Five quantum particles joined as a network of 7 bonds: bounds from springs

Five distinguishable particles of mass 1, except that number 1 has mass 4, move in the three-dimensional continuum at zero total momentum. They are bonded along 15, 23, 24, 25, 34, 35, 45, and H = Σpᵢ²/2mᵢ + Σ_bonds v(r), with ħ = 1. Bound the ground-state energy E for v = −1/√r and v = r³.

Bounds are rounded outwards (lower ones down, upper ones up), and the constants in their formulas in the safe direction; error margins can move even an exact value by one in its last digit. Percentages come from the printed numbers.

If the kinetic energy is at least Σap², with each p conjugate to its bond, then E is at least the sum of the lowest levels e(a) of ap² + v. The naive split divides each particle's 1/2m equally among its bonds. Any springs kr²/2 on the bonds give a split that wastes nothing: if their ground state has ⟨r²⟩ = (3/2)D on a bond, then a = kD²/2 and p = Σₗ⟨rₗ·r⟩pₗ/⟨r²⟩ (optimized Hall–Post). In the tables D, a and e are rounded down in turn, and sums count each bond of a row. For k = 1 the normal modes' z = ω² solve (z − 4)²(4z² − 21z + 8) = 0, and are 0.414, 4, 4, 4.84, so Σω = ΣD ≈ 6.84.
bonds | naive a | D | a
15 | 1/8 + 1/8 = 1/4 | 0.937358 | 0.439320
23, 24, 34 | 1/6 + 1/6 = 1/3 | 0.999999 | 0.499999
25, 35, 45 | 1/6 + 1/8 = 7/24 | 0.968299 | 0.468801

For v = −1/√r, scaling gives e(a) ≥ −0.438042/a^(1/3). The best springs obey k ∝ 1/D^(5/4), solved by iteration (0.04 s) and rounded.
bond | naive e | e at k = 1 | tuned k | D | a | e
15 | −0.6954 | −0.57623 | 1 | 0.94424 | 0.44579 | −0.57342
23 (×3) | −0.6318 | −0.55190 | 0.85 | 1.07676 | 0.49275 | −0.55460
25 (×3) | −0.6606 | −0.56388 | 0.9 | 1.02575 | 0.47347 | −0.56202
Summing over bonds gives E ≥ −4.5726 (naive), −3.92357 (k = 1) and −3.92328 (tuned k). Parabolas α + 0.0494 kr²/2 that touch v lie above it, so envelope theory gives Σα + (3/2)Σω ≤ −5.3828 + 9.6893 × √0.0494, and E ≤ −3.2292. A Gaussian with variances sD has ⟨H⟩ ≤ 2.4224/s − 5.9690/s^(1/4), so E ≤ −3.8091 at s = 1.91. Write it as exp(−ρ²/4s). Any function of this hyperradius ρ sees at most −0.80747∇² − 10.811/√ρ in 12 dimensions, the operator that reproduces those terms, so E ≤ −3.8398. A sum of 50 Gaussians reaches −3.8746 (7.7 s).
Thus −3.92328 ≤ E ≤ −3.8746. Relative to the best upper bound, the three splits fall short by 18%, 1.3% and 1.3%, and the envelope misses by 17%. Tuning the springs closes under 1% of the gap left at k = 1.

For v = r³, scaling gives e(a) ≥ 3.45056 a^(3/5). The best springs obey k ∝ √D, solved by iteration (0.03 s) and rounded.
bond | naive e | e at k = 1 | tuned k | D | a | e
15 | 1.501 | 2.106484 | 0.97 | 0.950389 | 0.438071 | 2.102888
23 (×3) | 1.784 | 2.276517 | 1 | 1.001252 | 0.501252 | 2.279939
25 (×3) | 1.647 | 2.190194 | 0.99 | 0.972360 | 0.468014 | 2.187987
Summing over bonds gives E ≥ 11.794 (naive), 15.506617 (k = 1) and 15.506666 (tuned k). Parabolas α + 2.83 kr²/2 that touch v lie below it, so envelope theory gives Σα + (3/2)Σω ≥ −2.865 + 10.220 × √2.83, and E ≥ 14.327. A Gaussian with variances sD has ⟨H⟩ ≤ 2.5551/s + 43.461 s^(3/2), so E ≤ 15.559 at s = 0.274. Functions of its hyperradius see at most −0.85170∇² + 0.98538 ρ³ in 12 dimensions, so E ≤ 15.541. A sum of 50 Gaussians reaches 15.525 (2.1 s).
Thus 15.506666 ≤ E ≤ 15.525. Relative to the best upper bound, the three splits fall short by 24%, 0.12% and 0.12%, and the envelope misses by 7.7%. Tuning the springs closes under 1% of the gap left at k = 1.